Quantum Max Cut on a polyhedron of 7 triangles and 3 pentagons, with weights

On 10 qubits, hᵢⱼ = (1 − SWAPᵢⱼ)/2 projects on a singlet. Bound the top eigenvalue λ of Σ w hᵢⱼ over the 18 edges:
w = 2 on 1–2, 1–6, 1–10, 2–9, 2–10, 6–7, 6–10, 7–8, 7–10, 8–9, 8–10, 9–10
w = 1 on 2–3, 3–4, 3–5, 4–5, 4–8, 5–6

Bounds are rounded outwards (lower ones down, upper ones up). Percentages come from the printed bounds, and the share of λ that the matching achieves is rounded down.

Any state's score bounds λ from below. A maximum cut, {1,4,5,7,9,10} | {2,3,6,8}, misses 1–10, 2–3, 4–5, 7–10, 9–10, and scores 22/2 as a product state. Singlets on the matching 1–10, 2–3, 4–5, 6–7, 8–9 leave 1/4 on the other edges, and score 8 + 22/4 = 13.5.

From above, a star of d edges has Σh ≤ (d+1)/2, so the positive parts of 2⟨h⟩ − 1 form a fractional matching. Its dual, yᵢ + yⱼ ≥ w with y = 1 on {1,2,6…10} and 1/2 on {3,4,5}, gives λ ≤ (30 + 8.5)/2 = 19.25.

Squares of Hermitian operators are nonnegative, and expand by h² = h and {hᵢⱼ, hᵢₖ} = (hᵢⱼ + hᵢₖ − hⱼₖ)/2. Images are under the 6 symmetries generated by (2 6)(3 5)(7 9) and (1 9)(4 5)(6 8).
  (9 − 4(h₁,₂ + h₁,₆) − 6h₁,₁₀)² = 81 − 36(h₁,₂ + h₁,₆) − 48h₁,₁₀ − 8h₂,₆ − 12(h₂,₁₀ + h₆,₁₀), weight 1, 3 images
  (4 − 2(h₁,₂ + h₂,₃ + h₂,₉) − h₂,₁₀)² = 16 − 7(h₁,₂ + h₂,₃ + h₂,₉) − 4h₂,₁₀ − 2(h₁,₃ + h₁,₉ + h₃,₉) − (h₁,₁₀ + h₃,₁₀ + h₉,₁₀), weight 12, 3 images
  (3 − 2(h₁,₂ + h₁,₁₀ + h₂,₁₀))² = 9 − 6(h₁,₂ + h₁,₁₀ + h₂,₁₀), weight 8, 6 images
  (3 − 2(h₃,₄ + h₃,₅ + h₄,₅))² = 9 − 6(h₃,₄ + h₃,₅ + h₄,₅), weight 14
The weighted sum is ≥ 0, with constant 3×81 + 3×12×16 + 6×8×9 + 14×9 = 1377. Dropping non-edges, each coefficient of −h should reach 84w:
  1–2, 1–6, 2–9, 6–7, 7–8, 8–9: 36 + 12×7 + 8×6 = 168
  1–10, 7–10, 9–10: 48 + 2×12×1 + 2×8×6 = 168
  2–3, 4–8, 5–6: 12×7 = 84
  2–10, 6–10, 8–10: 2×12 + 12×4 + 2×8×6 = 168
  3–4, 3–5, 4–5: 14×6 = 84
So λ ≤ 1377/84 < 16.3929.

Diagonalization certifies 14.96860 ≤ λ ≤ 14.96861. Measured from the lower end, the stars are 29% off and these squares 9.5%. At level k of a hierarchy, a semidefinite program finds the best sum of squares of degree-k polynomials in Paulis or swaps:
  Pauli level 1 (12 moments): λ ≤ 19.4313, 30% off
  swap level 1 (132 moments): λ ≤ 15.4758, 3.4% off
  Pauli level 2 (132 moments, 0.1 s): λ ≤ 15.2074, 1.6% off
  swap level 1 plus products of two edges (538 moments, 0.9 s): λ ≤ 14.96861, <0.001% off

Uncertified ⟨h⟩ at swap level 1 (in brackets, one of several top eigenstates, symmetrized), for one edge of each symmetry class: 0.62 (0.60) on 1–2, 0.57 (0.60) on 1–10, 0.59 (0.50) on 2–3, 0.22 (0.20) on 2–10, 0.50 (0.50) on 3–4. The relaxation puts 7.626 on the 21 pairs within {1,2,6…10}, where a total spin ≥ 1/2 allows (7 − 1)(7 + 3)/8 = 7.5. That constraint alone gives 15.4235, closing 10% of the gap.

Total spin 5 scores 0. For each lower total spin S, the top eigenvalue, and its bound from swap level 1 with ⟨hS²⟩ = S(S+1)⟨h⟩ imposed:
  S = 4, irrep [9,1], dimension 10 − 1 = 9: x/2 ≈ 7.046, where x³ − 26x² + 182x − 200 = 0; bound 7.046
  S = 3, irrep [8,2], dimension 45 − 10 = 35: 10.441; bound 10.719
  S = 2, irrep [7,3], dimension 120 − 45 = 75: 13.256; bound 13.539
  S = 1, irrep [6,4], dimension 210 − 120 = 90: 14.592; bound 15.053
  S = 0, irrep [5,5], dimension 252 − 210 = 42: 14.969; bound 15.358
Only S = 0 and 1 have bounds reaching λ.

By the printed squares alone, the matching achieves 13.5/16.3929 ≥ 82.3% of λ.